3 fermions (2 up, 1 down) with Coulomb and linear forces in 2D

In the 2D continuum (ħ = 1), 3 fermions (2 up, 1 down) have H = Σ pᵢ²/2 + Σ (−1/rᵢⱼ + rᵢⱼ), with 3 pairs. Bound the lowest energy E at zero total momentum.

Final and intermediate bounds are rounded outwards (lower ones down, upper ones up), with their coefficients rounded in the safe direction. Gaps come from the printed numbers.

1. Hall and Post's identity. At zero total momentum Σ pᵢ² = Σ (pᵢ − pⱼ)²/3, so H is 2/3 of a sum over pairs of h = −∇² − 3/(2r) + 3r/2. Total spin at least 1/2 makes at least 3·3·1/8 + 3/8 = 3/2 of the 3 pairs triplets on average, and those are odd in r. Odd levels lie higher, so that least number is the worst case.

2. A Coulomb envelope. Positive powers of r are convex in 1/r, so they lie above their tangents, and −∇² − g/r ≥ −g²/(2ℓ + 1)² at angular momentum ℓ.
Touching at r = 0.3, h ≥ −∇² + 0.9 − 1.635/r ≥ 0.9 − 1.635²/1 ≥ −1.7733 for even pairs.
Touching at r = 1.2, h ≥ −∇² + 3.6 − 3.66/r ≥ 3.6 − 3.66²/9 = 2.1116 for odd pairs.
So E ≥ (−1.7733) + 2.1116 ≥ 0.338.

3. Local energies. If φu > 0 and Q = r(h − ε)(φu)/φ ≥ 0, then h ≥ ε at that angular momentum, by Barta's inequality. The polynomial u is the series solution of Q = 0, cut off and rounded down.
Even pairs are lowest at ℓ = 0.
ε = −1.46, φ = exp(−2.2r): Q = −ru″ − (1 − 4.4r)u′ + (0.7 − 3.38r + 1.5r²)u.
Then u = 1 + 0.7r gives Q ≥ 0.19r − 0.866r² + 1.05r³ ≥ 0, as 0.866² ≤ 4·0.19·1.05.
ε = −1.39, φ = exp(−2.7r): Q = −ru″ − (1 − 5.4r)u′ + (1.2 − 5.9r + 1.5r²)u.
Then u = 1 + 1.2r + 0.505r² gives Q ≥ 0.48r² − 1.180r³ + 0.7575r⁴ ≥ 0, as 1.180² ≤ 4·0.48·0.7575.
ε = −1.363, φ = exp(−3r): Q = −ru″ − (1 − 6r)u′ + (1.5 − 7.637r + 1.5r²)u.
Then u = 1 + 1.5r + 0.9032r² + 0.2486r³ gives Q ≥ 0.0002r + 0.0003r² + 0.19996r³ − 0.54376r⁴ + 0.3729r⁵ ≥ 0, as 0.54376² ≤ 4·0.19996·0.3729.
Odd pairs are lowest at ℓ = 1.
ε = 2.33, φ = r·exp(−1.7r): Q = −ru″ − (3 − 3.4r)u′ + (3.6 − 5.22r + 1.5r²)u.
Then u = 1 + 1.2r gives Q ≥ 3.18r − 4.77r² + 1.8r³ ≥ 0, as 4.77² ≤ 4·3.18·1.8.
ε = 2.44, φ = r·exp(−2.1r): Q = −ru″ − (3 − 4.2r)u′ + (4.8 − 6.85r + 1.5r²)u.
Then u = 1 + 1.6r + 0.94r² gives Q ≥ 0.03r + 2.94r² − 4.04r³ + 1.41r⁴ ≥ 0, as 4.04² ≤ 4·2.94·1.41.
ε = 2.52, φ = r·exp(−2.4r): Q = −ru″ − (3 − 4.8r)u′ + (5.7 − 8.28r + 1.5r²)u.
Then u = 1 + 1.9r + 1.458r² + 0.5383r³ gives Q ≥ 0.006r + 0.0009r² + 1.5975r³ − 2.2702r⁴ + 0.80745r⁵ ≥ 0, as 2.2702² ≤ 4·1.5975·0.80745.
The first polynomials give E ≥ (−1.46) + 2.33 = 0.87, and the last E ≥ (−1.363) + 2.52 = 1.157.

4. A trial state. Fill the unit oscillator's orbitals, labelled by right and left circular quanta: (0,0) (1,0) for spin up; (0,0) for spin down. The pair distribution follows from the form factors ⟨a|e^(ik·r)|b⟩, quoted without e^(−x/2), where x = k²/2. Each mode contributes the Laguerre polynomial Lₙ(y) on the diagonal, and the squared modulus (m!/n!)y^(n−m)[Lₘ^(n−m)(y)]² between m < n quanta, with y = x/2. The squared form factors between different orbitals are x/2 for (0,0)(1,0).
The diagonal form factors sum to 3 − x/2, whose square is 9 − 3x + x²/4.
Exchange removes the sum of all squared moduli, 2 + x²/4 (spin up) and 1 (spin down).
Halving the rest, Σ⟨e^(ik·rᵢⱼ)⟩ = (3 − 3x/2)e^(−x). By Fourier transformation, xʲe^(−x) adds to ⟨rˢ⟩ the Gaussian's value times (−s/2)(1 − s/2)…(j − 1 − s/2).
In Σ⟨1/rᵢⱼ⟩ the powers of x count as 1, 1/2 times √(π/2), which gives (3 − 3/4)·√(π/2) ≥ 2.8199.
In Σ⟨rᵢⱼ⟩ the powers of x count as 1, −1/2 times √(π/2), which gives (3 + 3/4)·√(π/2) ≤ 4.7000.
No particle can lose a quantum, so the centre of mass is in its ground state, and the relative motion has the oscillator energy 1 + 2 = 3, half of it kinetic.

5. The upper bound. Stretching that state by t gives ⟨H⟩ ≤ 3/(2t²) − 2.8199/t + 4.7t. At t = 0.64, E ≤ 2.265.

Result: 1.157 ≤ E ≤ 2.265. Relative to the trial state's kinetic energy, (3/2)/0.64² ≈ 3.66, the gaps are 52.7% (Coulomb envelope), 38.1% (first polynomial) and 30.3% (last polynomial). The pair's numerical solution, which guided each ε, would give 1.235 (uncertified).

Second case. 3 fermions (2 up, 1 down) have H = Σ pᵢ²/2 + Σ (−1/rᵢⱼ + 2rᵢⱼ), with 3 pairs.

1. Hall and Post's identity. At zero total momentum Σ pᵢ² = Σ (pᵢ − pⱼ)²/3, so H is 2/3 of a sum over pairs of h = −∇² − 3/(2r) + 3r. Total spin at least 1/2 makes at least 3·3·1/8 + 3/8 = 3/2 of the 3 pairs triplets on average, and those are odd in r.

2. A Coulomb envelope.
Touching at r = 0.3, h ≥ −∇² + 1.8 − 1.77/r ≥ 1.8 − 1.77²/1 = −1.3329 for even pairs.
Touching at r = 1, h ≥ −∇² + 6 − 4.5/r ≥ 6 − 4.5²/9 = 3.75 for odd pairs.
So E ≥ (−1.3329) + 3.75 ≥ 2.417.

3. Local energies.
Even pairs are lowest at ℓ = 0.
ε = −0.82, φ = exp(−2.5r): Q = −ru″ − (1 − 5r)u′ + (1 − 5.43r + 3r²)u.
Then u = 1 + r gives Q ≥ 0.57r − 2.43r² + 3r³ ≥ 0, as 2.43² ≤ 4·0.57·3.
ε = −0.64, φ = exp(−3.1r): Q = −ru″ − (1 − 6.2r)u′ + (1.6 − 8.97r + 3r²)u.
Then u = 1 + 1.6r + 0.877r² gives Q ≥ 0.002r + 0.926r² − 3.067r³ + 2.631r⁴ ≥ 0, as 3.067² ≤ 4·0.926·2.631.
ε = −0.598, φ = exp(−3.5r): Q = −ru″ − (1 − 7r)u′ + (2 − 11.652r + 3r²)u.
Then u = 1 + 2r + 1.587r² + 0.5653r³ gives Q ≥ 0.0003r² + 0.51017r³ − 1.8259r⁴ + 1.6959r⁵ ≥ 0, as 1.8259² ≤ 4·0.51017·1.6959.
Odd pairs are lowest at ℓ = 1.
ε = 4.0, φ = r·exp(−2r): Q = −ru″ − (3 − 4r)u′ + (4.5 − 8r + 3r²)u.
Then u = 1 + 1.5r gives Q ≥ 4.75r − 9r² + 4.5r³ ≥ 0, as 9² ≤ 4·4.75·4.5.
ε = 4.28, φ = r·exp(−2.5r): Q = −ru″ − (3 − 5r)u′ + (6 − 10.53r + 3r²)u.
Then u = 1 + 2r + 1.43r² gives Q ≥ 0.03r + 4.82r² − 9.058r³ + 4.29r⁴ ≥ 0, as 9.058² ≤ 4·4.82·4.29.
ε = 4.38, φ = r·exp(−3r): Q = −ru″ − (3 − 6r)u′ + (7.5 − 13.38r + 3r²)u.
Then u = 1 + 2.5r + 2.54r² + 1.27r³ gives Q ≥ 0.05r + 0.03r² + 5.899r³ − 9.373r⁴ + 3.81r⁵ ≥ 0, as 9.373² ≤ 4·5.899·3.81.
The first polynomials give E ≥ (−0.82) + 4.0 = 3.18, and the last E ≥ (−0.598) + 4.38 = 3.782.

4. A trial state. As in the last case.

5. The upper bound. Stretching that state by t gives ⟨H⟩ ≤ 3/(2t²) − 2.8199/t + 9.4t. At t = 0.54, E ≤ 4.998.

Result: 3.782 ≤ E ≤ 4.998. Relative to the trial state's kinetic energy, (3/2)/0.54² ≈ 5.14, the gaps are 50.2% (Coulomb envelope), 35.4% (first polynomial) and 23.7% (last polynomial). The pair's numerical solution would give 3.949 (uncertified).